# A lower bound for every wave function made of electron pairs in fixed orbitals: 6 electrons in 5 orbitals of fluoroacetylene

Fluoroacetylene (C₂HF, SMILES C#CF, with its heavy atoms numbered from the left). Bond lengths in Å: C1–C2 1.19; C2–F 1.28. We keep 6 electrons in 5 localized RHF/cc-pVDZ orbitals, and freeze the other 16. Filled in the mean field: 1 = p(F), 2 = σ(C2–F), 3 = π(C1–C2). Empty: 4 = σ*(C2–F), 5 = π*(C1–C2). Only h_pp and the Coulomb and exchange integrals are kept, as no others matter below.

H = Σ h_pq E_pq + ½ Σ (pq|rs) (E_pq E_rs − δ_qr E_ps), where E_pq = a†_p↑ a_q↑ + a†_p↓ a_q↓. It is defined by these rounded integrals, in millihartree, with h_pq = h_qp and (pq|rs) = (qp|rs) = (rs|pq). Any others are zero.
h11 = −3585, h22 = −4401, h33 = −2184, h44 = −2828, h55 = −1959
(11|11) = 883, (11|22) = 751, (11|33) = 276, (11|44) = 626, (11|55) = 327, (22|22) = 951, (22|33) = 356, (22|44) = 771, (22|55) = 413, (33|33) = 492, (33|44) = 392, (33|55) = 489, (44|44) = 704, (44|55) = 442, (55|55) = 516
(12|12) = 75, (13|13) = 5, (14|14) = 30, (15|15) = 30, (23|23) = 9, (24|24) = 193, (25|25) = 16, (34|34) = 19, (35|35) = 134, (45|45) = 37

Proved bounds are rounded outwards, the gaps between them come from the printed numbers, and a number after “at most” is rounded up. Means, estimates and other approximate numbers below are rounded one at a time, so a list of them can miss its exact total in the last digit, and one that shows as zero may just be small.

Let E be the lowest energy of 6 electrons among states in which each of these orbitals is either empty or doubly occupied (seniority zero). They include perfect pairing, the antisymmetrized geminal power and pair coupled cluster in these orbitals, so a lower bound on E limits the expectation value of H in any of those wave functions.

## Pairs as hard-core bosons

Let b_p = a_p↓ a_p↑ and N_p = b_p†b_p, which is 0 or 1. The b of different orbitals commute, and b_p b_p† = 1 − N_p. On these states
H = Σ_p (2 h_pp + (pp|pp)) N_p + Σ_{p<q} (4 (pp|qq) − 2 K_pq) N_p N_q + Σ_{p<q} K_pq (b_p†b_q + b_q†b_p),
with K_pq = (pq|pq). Count departures from the mean-field state Φ by x_i = 1 − N_i for its filled orbitals and x_a = N_a for its empty ones. Then the first two sums are
D = −12660 + 2339 x1 + 3591 x2 + 1376 x3 + 1720 x4 + 1154 x5 + 2854 x1x2 + 1094 x1x3 − 2444 x1x4 − 1248 x1x5 + 1406 x2x3 − 2698 x2x4 − 1620 x2x5 − 1530 x3x4 − 1688 x3x5 + 1694 x4x5

## A trial state

Moving a pair from i to a raises D by some Δ. If that were the only excitation, it would have the amplitude −t, with t = K/(Δ/2 + √(Δ²/4 + K²)), and would lower the energy by K t. These are the main ones.

| i → a | K | Δ | t | K t |
| --- | --- | --- | --- | --- |
| 1 → 4 | 30 | 1615 | 0.019 | 0.6 |
| 1 → 5 | 30 | 2245 | 0.013 | 0.4 |
| 2 → 4 | 193 | 2613 | 0.0735 | 14.2 |
| 2 → 5 | 16 | 3125 | 0.005 | 0.1 |
| 3 → 4 | 19 | 1566 | 0.012 | 0.2 |
| 3 → 5 | 134 | 842 | 0.155 | 20.8 |

Tuning the amplitudes numerically for the lowest energy gives
ψ = exp(−0.01 b4†b1 − 0.01 b5†b1 − 0.07 b4†b2 − 0.01 b4†b3 − 0.15 b5†b3) Φ.
Summing exactly over its 9 configurations gives ⟨x⟩ ≈ (0.000, 0.005, 0.022, 0.005, 0.022). D has the mean −12628.2 and the hops −67.5, both rounded up, so E ≤ −12695.7.

## A nearly linear bound on D

The squares will need a positive multiple of each x, so first get rid of most of D's products. They are large, but they are nearly those of the square of the total charge. With y_i = −x_i and y_a = x_a, the sum Σ y is zero, so we may subtract (Σ λ_p y_p)(Σ y). That takes λ_p + λ_q from the coefficient of each y_p y_q, and λ_p from that of x_p, as x² = x. If every y_p y_q had the same coefficient, taking each λ to be half of it would remove them all. In general we tune the λ numerically for the best final bound, together with the bounds on the products that remain. That tuning allows the square of any combination of the b, or of the b†, and not only the simpler squares in the next section. Tuning the λ, with general squares and nothing rounded, reaches a lower bound of about −12696.4 (computed, not proved). With
λ = (962, 1300, 132, 1398, 296),
D = −12660 + 1377 x1 + 2291 x2 + 1244 x3 + 322 x4 + 858 x5 + 592 x1x2 − 84 x1x4 + 10 x1x5 − 26 x2x3 − 24 x2x5 − 1260 x3x5
Keep each positive product k_ia x_i x_a whose filled and empty orbitals are joined by a hop, and drop the other positive products. Bound each negative one by its own x, using x_p (1 − x_q) ≥ 0:
−84 x1x4 ≥ −84 x1, −26 x2x3 ≥ −26 x2, −24 x2x5 ≥ −24 x2, −1260 x3x5 ≥ −726 x3 − 534 x5
That leaves
D ≥ −12660 + 1293 x1 + 2241 x2 + 518 x3 + 322 x4 + 324 x5 + 10 x1x5

## Squares that vanish to first order

To first order in its amplitudes, a state like ψ is annihilated by B_i = b_i† + Σ_a t_ia b_a† and by B_a = b_a + Σ_i t_ia b_i. Subtract Σ z_p B_p†B_p from H. Subtract the square of b_i†b_a + t_ia too, with the weight k_ia, which uses up a kept product and costs k_ia t_ia². That removes the hop between i and a exactly if t_ia = K_ia/(z_i + z_a + k_ia). The squares of the B also contain z_p x_p + r_p (1 − x_p), where r_p = Σ_q z_q t_pq², which we round up, and the r are what lowers the bound. A hop c between two filled or two empty orbitals becomes a square when |c| (x_p + x_q) is added, so that is taken from the x too. The z should be as large as all this allows. Subtracting μ Σ y trades the filled orbitals' coefficients against the empty ones'. The numerically tuned value μ = −108 leaves room for
z = (1107, 2053, 409, 409, 409)
B1 = b1† + (30/1516) b4† + (30/1526) b5†
B2 = b2† + (193/2462) b4† + (16/2462) b5†
B3 = b3† + (19/818) b4† + (134/818) b5†
B4 = b4 + (30/1516) b1 + (193/2462) b2 + (19/818) b3
B5 = b5 + (30/1526) b1 + (16/2462) b2 + (134/818) b3

The squares' cross terms also change the hops between two filled or two empty orbitals, to c = K_pq − Σ_s z_s t_ps t_qs. The table below adds up their unrounded sizes for each orbital, and rounds up. The c are about
74.3 for 1–2, 3.5 for 1–3, 7.8 for 2–3, 34.0 for 4–5

| orbital | coefficient of x, with μ | z | r | sizes of its leftover hops | what is left |
| --- | --- | --- | --- | --- | --- |
| 1 | 1185 | 1107 | 0.32 | 77.9 | 0.42 |
| 2 | 2133 | 2053 | 2.54 | 82.2 | 0.34 |
| 3 | 410 | 409 | 11.2 | 11.4 | 0.8 |
| 4 | 430 | 409 | 13.28 | 34 | 0.28 |
| 5 | 432 | 409 | 11.5 | 34 | 0.5 |

No leftover is negative. The terms k t² add up to at most 0.01. Hence E ≥ −12660 − 0.32 − 2.54 − 11.2 − 13.28 − 11.5 − 0.01 = −12698.85.

The lower bound is at most 3.2 below the upper bound. Evaluating each nonnegative part in ψ shows where that slack lies.

| part | slack |
| --- | --- |
| the squares for the filled orbitals | 0.6 |
| the squares for the empty orbitals | 0.3 |
| the squares for the leftover hops | 1.8 |
| the squares of the b_i†b_a + t | 0.0 |
| the products that were dropped or bounded | 0.4 |
| the leftover terms in x, and rounding | 0.1 |

## Putting the other hops to work

A hop K between two filled or two empty orbitals was paid for by the plain square of b_p + b_q or its adjoint, which doesn't vanish on ψ. Use the square of B_p + B_q instead. It pays for part of the main hops as well, and should win back up to about K Σ_s (t_ps + t_qs)².

| hop | K | estimated gain |
| --- | --- | --- |
| 1–2 | 75 | 0.8 |
| 1–3 | 5 | 0.2 |
| 2–3 | 9 | 0.4 |
| 4–5 | 37 | 1.6 |

Do this for 1–2, 1–3, 2–3 and 4–5. So subtract Σ Z_pq B_p†B_q, where the matrix Z has z on its diagonal and these K off it, and is positive definite. The amplitudes must now solve Σ_j Z_ij t_ja + Σ_b t_ib Z_ba + k_ia t_ia = K_ia, and r_p = Σ t_pq Z_qs t_sp. With μ = −97, take
z = (1194, 2144, 428, 429, 429)
B1 = b1† + 0.0146 b4† + 0.0174 b5†
B2 = b2† + 0.0745 b4† + 0.0041 b5†
B3 = b3† + 0.0146 b4† + 0.1556 b5†
B4 = b4 + 0.0146 b1 + 0.0745 b2 + 0.0146 b3
B5 = b5 + 0.0174 b1 + 0.0041 b2 + 0.1556 b3

The squares' cross terms also change the hops between two filled or two empty orbitals, to c = K_pq − Z_pq − Σ t_ps Z_su t_uq. The table below adds up their unrounded sizes for each orbital, and rounds up. The c are about
−0.5 for 1–2, −1.3 for 1–3, −1.2 for 2–3, −2.1 for 4–5

| orbital | coefficient of x, with μ | z | r | sizes of its leftover hops | what is left |
| --- | --- | --- | --- | --- | --- |
| 1 | 1196 | 1194 | 0.25 | 1.9 | 0.35 |
| 2 | 2144 | 2144 | 2.42 | 1.8 | 0.62 |
| 3 | 421 | 428 | 10.65 | 2.6 | 1.05 |
| 4 | 419 | 429 | 12.44 | 2.2 | 0.24 |
| 5 | 421 | 429 | 10.81 | 2.2 | 0.61 |

No leftover is negative. Rounding the amplitudes leaves hops between filled and empty orbitals whose sizes add up to at most 0.15. The terms k t² add up to at most 0.01. Hence E ≥ −12660 − 0.25 − 2.42 − 10.65 − 12.44 − 10.81 − 0.15 − 0.01 = −12696.73.

The lower bound is at most 1.1 below the upper bound. Evaluating each nonnegative part in ψ shows where that slack lies.

| part | slack |
| --- | --- |
| the squares for the filled orbitals | 0.2 |
| the squares for the empty orbitals | 0.1 |
| the squares for the leftover hops | 0.1 |
| the squares of the b_i†b_a + t | 0.0 |
| the products that were dropped or bounded | 0.4 |
| the leftover terms in x, and rounding | 0.2 |
| rounding of the total and of the rows above | 0.1 |

## Testing a natural-orbital functional

Piris's functional PNOF7 prescribes the means of x_p x_q and b_p†b_q directly, without a wave function. Pair the orbitals as 2–4 and 3–5, and let φ_p = √(⟨x_p⟩(1 − ⟨x_p⟩)). The two orbitals of a pair are excited together, with ⟨b_i†b_a⟩ = −φ_i. Orbitals of different pairs are excited independently, and yet have ⟨b_p†b_q⟩ = −φ_p φ_q. With ⟨x⟩ = 0.006 and 0.026 for the pairs, which is near its minimum, and 0 for any other orbital, its energy is about −12696.9. That is very close to the proved bound, so we draw no conclusion from it.

## Result

So, rounding outwards, −12696.8 ≤ E ≤ −12695.7 is proved for this Hamiltonian. The window is 1.1 millihartree wide, against the 35.7 by which the upper bound lies below the mean-field determinant. Diagonalizing in floating point gives E ≈ −12695.9, which isn't part of the proof.

# The same method for 6 electrons in 5 orbitals of fluoroacetylene with its C2–F bond stretched to 1.80 Å

Fluoroacetylene (C₂HF, SMILES C#CF, with its heavy atoms numbered from the left), with its C2–F bond stretched from 1.28 to 1.80 Å. Bond lengths in Å: C1–C2 1.19. We keep 6 electrons in 5 localized RHF/cc-pVDZ orbitals, and freeze the other 16. Filled in the mean field: 1 = p(F), 2 = σ(C2–F), 3 = π(C1–C2). Empty: 4 = σ*(C2–F), 5 = π*(C1–C2). Only h_pp and the Coulomb and exchange integrals are kept, as no others matter below.

H = Σ h_pq E_pq + ½ Σ (pq|rs) (E_pq E_rs − δ_qr E_ps), where E_pq = a†_p↑ a_q↑ + a†_p↓ a_q↓. It is defined by these rounded integrals, in millihartree, with h_pq = h_qp and (pq|rs) = (qp|rs) = (rs|pq). Any others are zero.
h11 = −3243, h22 = −3267, h33 = −1998, h44 = −2719, h55 = −1682
(11|11) = 903, (11|22) = 642, (11|33) = 219, (11|44) = 555, (11|55) = 234, (22|22) = 680, (22|33) = 305, (22|44) = 622, (22|55) = 328, (33|33) = 493, (33|44) = 364, (33|55) = 491, (44|44) = 637, (44|55) = 391, (55|55) = 518
(12|12) = 36, (13|13) = 1, (14|14) = 22, (15|15) = 6, (23|23) = 9, (24|24) = 215, (25|25) = 16, (34|34) = 15, (35|35) = 137, (45|45) = 28

Let E be the lowest energy of 6 electrons among states in which each of these orbitals is either empty or doubly occupied (seniority zero).

## Pairs as hard-core bosons

On these states
H = Σ_p (2 h_pp + (pp|pp)) N_p + Σ_{p<q} (4 (pp|qq) − 2 K_pq) N_p N_q + Σ_{p<q} K_pq (b_p†b_q + b_q†b_p),
with K_pq = (pq|pq). Count departures from the mean-field state Φ by x_i = 1 − N_i for its filled orbitals and x_a = N_a for its empty ones. Then the first two sums are
D = −10368 + 2213 x1 + 2156 x2 + 1427 x3 + 859 x4 + 1048 x5 + 2496 x1x2 + 874 x1x3 − 2176 x1x4 − 924 x1x5 + 1202 x2x3 − 2058 x2x4 − 1280 x2x5 − 1426 x3x4 − 1690 x3x5 + 1508 x4x5

## A trial state

| i → a | K | Δ | t | K t |
| --- | --- | --- | --- | --- |
| 1 → 4 | 22 | 896 | 0.0245 | 0.5 |
| 1 → 5 | 6 | 2337 | 0.003 | 0.0 |
| 2 → 4 | 215 | 957 | 0.2143 | 46.1 |
| 2 → 5 | 16 | 1924 | 0.008 | 0.1 |
| 3 → 4 | 15 | 860 | 0.017 | 0.3 |
| 3 → 5 | 137 | 785 | 0.1695 | 23.2 |

Tuning the amplitudes numerically for the lowest energy gives
ψ = exp(−0.02 b4†b1 − 0.21 b4†b2 − 0.01 b4†b3 − 0.17 b5†b3) Φ.
Summing exactly over its 7 configurations gives ⟨x⟩ ≈ (0.000, 0.042, 0.028, 0.043, 0.028). D has the mean −10305.1 and the hops −132.4, both rounded up, so E ≤ −10437.5.

## A nearly linear bound on D

With y_i = −x_i and y_a = x_a, the sum Σ y is zero, so we may subtract (Σ λ_p y_p)(Σ y). Tuning the λ, with general squares and nothing rounded, reaches a lower bound of about −10437.7 (computed, not proved). With
λ = (587, 915, 287, 1143, 365),
D = −10368 + 1626 x1 + 1241 x2 + 1140 x3 − 284 x4 + 683 x5 + 994 x1x2 − 446 x1x4 + 28 x1x5 + 4 x3x4 − 1038 x3x5
Keep each positive product k_ia x_i x_a whose filled and empty orbitals are joined by a hop, and drop the other positive products. Bound each negative one by its own x, using x_p (1 − x_q) ≥ 0:
−446 x1x4 ≥ −446 x1, −1038 x3x5 ≥ −1038 x5
That leaves
D ≥ −10368 + 1180 x1 + 1241 x2 + 1140 x3 − 284 x4 − 355 x5 + 28 x1x5 + 4 x3x4

## Squares that vanish to first order

Subtract Σ z_p B_p†B_p from H. Subtract the square of b_i†b_a + t_ia too, with the weight k_ia, which uses up a kept product and costs k_ia t_ia². That removes the hop between i and a exactly if t_ia = K_ia/(z_i + z_a + k_ia). The numerically tuned value μ = −757 leaves room for
z = (389, 469, 388, 472, 389)
B1 = b1† + (22/861) b4† + (6/806) b5†
B2 = b2† + (215/941) b4† + (16/858) b5†
B3 = b3† + (15/864) b4† + (137/777) b5†
B4 = b4 + (22/861) b1 + (215/941) b2 + (15/864) b3
B5 = b5 + (6/806) b1 + (16/858) b2 + (137/777) b3

The squares' cross terms also change the hops between two filled or two empty orbitals, to c = K_pq − Σ_s z_s t_ps t_qs. The table below adds up their unrounded sizes for each orbital, and rounds up. The c are about
33.2 for 1–2, 0.3 for 1–3, 5.8 for 2–3, 24.7 for 4–5

| orbital | coefficient of x, with μ | z | r | sizes of its leftover hops | what is left |
| --- | --- | --- | --- | --- | --- |
| 1 | 423 | 389 | 0.33 | 33.5 | 0.83 |
| 2 | 484 | 469 | 24.78 | 39.1 | 0.68 |
| 3 | 383 | 388 | 12.24 | 6.2 | 1.04 |
| 4 | 473 | 472 | 24.86 | 24.8 | 1.06 |
| 5 | 402 | 389 | 12.25 | 24.8 | 0.45 |

No leftover is negative. The terms k t² add up to at most 0.01. Hence E ≥ −10368 − 0.33 − 24.78 − 12.24 − 24.86 − 12.25 − 0.01 = −10442.47.

The lower bound is at most 5.0 below the upper bound.

| part | slack |
| --- | --- |
| the squares for the filled orbitals | 0.4 |
| the squares for the empty orbitals | 0.4 |
| the squares for the leftover hops | 4.0 |
| the squares of the b_i†b_a + t | 0.0 |
| the products that were dropped or bounded | 0.0 |
| the leftover terms in x, and rounding | 0.1 |
| rounding of the total and of the rows above | 0.1 |

## Putting the other hops to work

A hop K between two filled or two empty orbitals was paid for by the plain square of b_p + b_q or its adjoint, which doesn't vanish on ψ. Use the square of B_p + B_q instead.

| hop | K | estimated gain |
| --- | --- | --- |
| 1–2 | 36 | 2.3 |
| 1–3 | 1 | 0.0 |
| 2–3 | 9 | 0.9 |
| 4–5 | 28 | 2.8 |

Do this for 1–2, 2–3 and 4–5, and skip any hop whose estimate is under 5% of the largest. So subtract Σ Z_pq B_p†B_q, where the matrix Z has z on its diagonal and these K off it, and is positive definite. The amplitudes must now solve Σ_j Z_ij t_ja + Σ_b t_ib Z_ba + k_ia t_ia = K_ia, and r_p = Σ t_pq Z_qs t_sp. With μ = −748, take
z = (429, 511, 400, 485, 402)
B1 = b1† + 0.0154 b4† + 0.0061 b5†
B2 = b2† + 0.215 b4† + 0.009 b5†
B3 = b3† + 0.0093 b4† + 0.1704 b5†
B4 = b4 + 0.0154 b1 + 0.215 b2 + 0.0093 b3
B5 = b5 + 0.0061 b1 + 0.009 b2 + 0.1704 b3

The squares' cross terms also change the hops between two filled or two empty orbitals, to c = K_pq − Z_pq − Σ t_ps Z_su t_uq. The table below adds up their unrounded sizes for each orbital, and rounds up. The c are about
−1.7 for 1–2, 0.4 for 1–3, −2.6 for 2–3, −2.0 for 4–5

| orbital | coefficient of x, with μ | z | r | sizes of its leftover hops | what is left |
| --- | --- | --- | --- | --- | --- |
| 1 | 432 | 429 | 0.14 | 2.2 | 0.94 |
| 2 | 493 | 511 | 22.57 | 4.3 | 0.27 |
| 3 | 392 | 400 | 11.81 | 3.1 | 0.71 |
| 4 | 464 | 485 | 24.04 | 2.1 | 0.94 |
| 5 | 393 | 402 | 11.71 | 2.1 | 0.61 |

No leftover is negative. Rounding the amplitudes leaves hops between filled and empty orbitals whose sizes add up to at most 0.09. The terms k t² add up to at most 0.01. Hence E ≥ −10368 − 0.14 − 22.57 − 11.81 − 24.04 − 11.71 − 0.09 − 0.01 = −10438.37.

The lower bound is at most 0.9 below the upper bound.

| part | slack |
| --- | --- |
| the squares for the filled orbitals | 0.1 |
| the squares for the empty orbitals | 0.1 |
| the squares for the leftover hops | 0.4 |
| the squares of the b_i†b_a + t | 0.0 |
| the products that were dropped or bounded | 0.0 |
| the leftover terms in x, and rounding | 0.2 |
| rounding of the total and of the rows above | 0.1 |

## Testing a natural-orbital functional

Piris's functional PNOF7 prescribes the means of x_p x_q and b_p†b_q directly, without a wave function. Pair the orbitals as 2–4 and 3–5, and let φ_p = √(⟨x_p⟩(1 − ⟨x_p⟩)). With ⟨x⟩ = 0.048 and 0.034 for the pairs, which is near its minimum, and 0 for any other orbital, its energy is about −10442.2. That is below the bound, so no paired state has these means, and some part of the proof must be negative for them.

| part | value for PNOF7 |
| --- | --- |
| the squares for the filled orbitals | −1.5 |
| the squares for the empty orbitals | −3.5 |
| the squares for the leftover hops | 0.8 |
| the squares of the b_i†b_a + t | 0.0 |
| the products that were dropped or bounded | 0.0 |
| the leftover terms in x, and rounding | 0.3 |
| rounding of the total and of the rows above | 0.1 |

## Result

So, rounding outwards, −10438.4 ≤ E ≤ −10437.5 is proved for this Hamiltonian. The window is 0.9 millihartree wide, against the 69.5 by which the upper bound lies below the mean-field determinant. Diagonalizing in floating point gives E ≈ −10437.6, which isn't part of the proof.

# The same method for 6 electrons in 5 orbitals of fluoroacetylene with its C2–F bond stretched to 3.15 Å

Fluoroacetylene (C₂HF, SMILES C#CF, with its heavy atoms numbered from the left), with its C2–F bond stretched from 1.28 to 3.15 Å. Bond lengths in Å: C1–C2 1.19. We keep 6 electrons in 5 localized RHF/cc-pVDZ orbitals, and freeze the other 16. Filled in the mean field: 1 = p(F), 2 = σ(C2–F), 3 = π(C1–C2). Empty: 4 = σ*(C2–F), 5 = π*(C1–C2). Only h_pp and the Coulomb and exchange integrals are kept, as no others matter below.

H = Σ h_pq E_pq + ½ Σ (pq|rs) (E_pq E_rs − δ_qr E_ps), where E_pq = a†_p↑ a_q↑ + a†_p↓ a_q↓. It is defined by these rounded integrals, in millihartree, with h_pq = h_qp and (pq|rs) = (qp|rs) = (rs|pq). Any others are zero.
h11 = −2898, h22 = −2500, h33 = −1749, h44 = −2287, h55 = −1389
(11|11) = 914, (11|22) = 556, (11|33) = 141, (11|44) = 431, (11|55) = 143, (22|22) = 498, (22|33) = 245, (22|44) = 464, (22|55) = 253, (33|33) = 495, (33|44) = 328, (33|55) = 492, (44|44) = 517, (44|55) = 344, (55|55) = 518
(12|12) = 26, (14|14) = 17, (23|23) = 9, (24|24) = 252, (25|25) = 15, (34|34) = 13, (35|35) = 138, (45|45) = 22

Let E be the lowest energy of 6 electrons among states in which each of these orbitals is either empty or doubly occupied (seniority zero).

## Pairs as hard-core bosons

On these states
H = Σ_p (2 h_pp + (pp|pp)) N_p + Σ_{p<q} (4 (pp|qq) − 2 K_pq) N_p N_q + Σ_{p<q} K_pq (b_p†b_q + b_q†b_p),
with K_pq = (pq|pq). Count departures from the mean-field state Φ by x_i = 1 − N_i for its filled orbitals and x_a = N_a for its empty ones. Then the first two sums are
D = −8689 + 2146 x1 + 1368 x2 + 1477 x3 + 271 x4 + 986 x5 + 2172 x1x2 + 564 x1x3 − 1690 x1x4 − 572 x1x5 + 962 x2x3 − 1352 x2x4 − 982 x2x5 − 1286 x3x4 − 1692 x3x5 + 1332 x4x5

## A trial state

| i → a | K | Δ | t | K t |
| --- | --- | --- | --- | --- |
| 1 → 4 | 17 | 727 | 0.023 | 0.4 |
| 2 → 4 | 252 | 287 | 0.5813 | 146.5 |
| 2 → 5 | 15 | 1372 | 0.011 | 0.2 |
| 3 → 4 | 13 | 462 | 0.028 | 0.4 |
| 3 → 5 | 138 | 771 | 0.174 | 24.0 |

Tuning the amplitudes numerically for the lowest energy gives
ψ = exp(−0.58 b4†b2 − 0.01 b4†b3 − 0.17 b5†b3) Φ.
Summing exactly over its 5 configurations gives ⟨x⟩ ≈ (0.000, 0.252, 0.028, 0.252, 0.028). D has the mean −8594.8 and the hops −264.4, both rounded up, so E ≤ −8859.2.

## A nearly linear bound on D

With y_i = −x_i and y_a = x_a, the sum Σ y is zero, so we may subtract (Σ λ_p y_p)(Σ y). Tuning the λ, with general squares and nothing rounded, reaches a lower bound of about −8859.5 (computed, not proved). With
λ = (116, 514, 448, 838, 494),
D = −8689 + 2030 x1 + 854 x2 + 1029 x3 − 567 x4 + 492 x5 + 1542 x1x2 − 736 x1x4 + 38 x1x5 + 26 x2x5 − 750 x3x5
Keep each positive product k_ia x_i x_a whose filled and empty orbitals are joined by a hop, and drop the other positive products. Bound each negative one by its own x, using x_p (1 − x_q) ≥ 0:
−736 x1x4 ≥ −736 x1, −750 x3x5 ≥ −750 x5
That leaves
D ≥ −8689 + 1294 x1 + 854 x2 + 1029 x3 − 567 x4 − 258 x5 + 26 x2x5

## Squares that vanish to first order

Subtract Σ z_p B_p†B_p from H. Subtract the square of b_i†b_a + t_ia too, with the weight k_ia, which uses up a kept product and costs k_ia t_ia². That removes the hop between i and a exactly if t_ia = K_ia/(z_i + z_a + k_ia). The numerically tuned value μ = −836 leaves room for
z = (436, 109, 208, 292, 564)
B1 = b1† + (17/728) b4†
B2 = b2† + (252/401) b4† + (15/699) b5†
B3 = b3† + (13/500) b4† + (138/772) b5†
B4 = b4 + (17/728) b1 + (252/401) b2 + (13/500) b3
B5 = b5 + (15/699) b2 + (138/772) b3

The squares' cross terms also change the hops between two filled or two empty orbitals, to c = K_pq − Σ_s z_s t_ps t_qs. The table below adds up their unrounded sizes for each orbital, and rounds up. The c are about
21.7 for 1–2, −0.2 for 1–3, 2.1 for 2–3, 19.6 for 4–5

| orbital | coefficient of x, with μ | z | r | sizes of its leftover hops | what is left |
| --- | --- | --- | --- | --- | --- |
| 1 | 458 | 436 | 0.16 | 21.9 | 0.26 |
| 2 | 18 | 109 | 115.58 | 23.8 | 0.78 |
| 3 | 193 | 208 | 18.22 | 2.3 | 0.92 |
| 4 | 269 | 292 | 43.43 | 19.6 | 0.83 |
| 5 | 578 | 564 | 6.7 | 19.6 | 1.1 |

No leftover is negative. The terms k t² add up to at most 0.02. Hence E ≥ −8689 − 0.16 − 115.58 − 18.22 − 43.43 − 6.7 − 0.02 = −8873.11.

The lower bound is at most 14.0 below the upper bound.

| part | slack |
| --- | --- |
| the squares for the filled orbitals | 0.5 |
| the squares for the empty orbitals | 1.1 |
| the squares for the leftover hops | 11.6 |
| the squares of the b_i†b_a + t | 0.2 |
| the products that were dropped or bounded | 0.0 |
| the leftover terms in x, and rounding | 0.5 |
| rounding of the total and of the rows above | 0.1 |

## Putting the other hops to work

A hop K between two filled or two empty orbitals was paid for by the plain square of b_p + b_q or its adjoint, which doesn't vanish on ψ. Use the square of B_p + B_q instead.

| hop | K | estimated gain |
| --- | --- | --- |
| 1–2 | 26 | 11.1 |
| 2–3 | 9 | 4.2 |
| 4–5 | 22 | 10.2 |

Do this for 1–2, 2–3 and 4–5. So subtract Σ Z_pq B_p†B_q, where the matrix Z has z on its diagonal and these K off it, and is positive definite. The amplitudes must now solve Σ_j Z_ij t_ja + Σ_b t_ib Z_ba + k_ia t_ia = K_ia, and r_p = Σ t_pq Z_qs t_sp. With μ = −710, take
z = (583, 214, 329, 215, 460)
B1 = b1† + 0.0022 b4† − 0.0001 b5†
B2 = b2† + 0.5871 b4† + 0.0007 b5†
B3 = b3† + 0.0071 b4† + 0.1747 b5†
B4 = b4 + 0.0022 b1 + 0.5871 b2 + 0.0071 b3
B5 = b5 − 0.0001 b1 + 0.0007 b2 + 0.1747 b3

The squares' cross terms also change the hops between two filled or two empty orbitals, to c = K_pq − Z_pq − Σ t_ps Z_su t_uq. The table below adds up their unrounded sizes for each orbital, and rounds up. The c are about
−0.3 for 1–2, 0.0 for 1–3, −3.2 for 2–3, −1.4 for 4–5

| orbital | coefficient of x, with μ | z | r | sizes of its leftover hops | what is left |
| --- | --- | --- | --- | --- | --- |
| 1 | 584 | 583 | 0.01 | 0.3 | 0.71 |
| 2 | 144 | 214 | 74.13 | 3.5 | 0.63 |
| 3 | 319 | 329 | 14.11 | 3.3 | 0.81 |
| 4 | 143 | 215 | 73.93 | 1.5 | 0.43 |
| 5 | 452 | 460 | 10.05 | 1.5 | 0.55 |

No leftover is negative. Rounding the amplitudes leaves hops between filled and empty orbitals whose sizes add up to at most 0.1. The terms k t² add up to at most 0.01. Hence E ≥ −8689 − 0.01 − 74.13 − 14.11 − 73.93 − 10.05 − 0.1 − 0.01 = −8861.34.

The lower bound is at most 2.2 below the upper bound.

| part | slack |
| --- | --- |
| the squares for the filled orbitals | 0.0 |
| the squares for the empty orbitals | 0.0 |
| the squares for the leftover hops | 1.3 |
| the squares of the b_i†b_a + t | 0.2 |
| the products that were dropped or bounded | 0.0 |
| the leftover terms in x, and rounding | 0.5 |
| rounding of the total and of the rows above | 0.2 |

## Testing a natural-orbital functional

Piris's functional PNOF7 prescribes the means of x_p x_q and b_p†b_q directly, without a wave function. Pair the orbitals as 2–4 and 3–5, and let φ_p = √(⟨x_p⟩(1 − ⟨x_p⟩)). With ⟨x⟩ = 0.26 and 0.039 for the pairs, which is near its minimum, and 0 for any other orbital, its energy is about −8868.6. That is below the bound, so no paired state has these means, and some part of the proof must be negative for them.

| part | value for PNOF7 |
| --- | --- |
| the squares for the filled orbitals | −3.1 |
| the squares for the empty orbitals | −7.1 |
| the squares for the leftover hops | 2.2 |
| the squares of the b_i†b_a + t | 0.3 |
| the products that were dropped or bounded | 0.0 |
| the leftover terms in x, and rounding | 0.5 |
| rounding of the total and of the rows above | −0.1 |

## Result

So, rounding outwards, −8861.4 ≤ E ≤ −8859.2 is proved for this Hamiltonian. The window is 2.2 millihartree wide, against the 170.2 by which the upper bound lies below the mean-field determinant. Diagonalizing in floating point gives E ≈ −8859.3, which isn't part of the proof.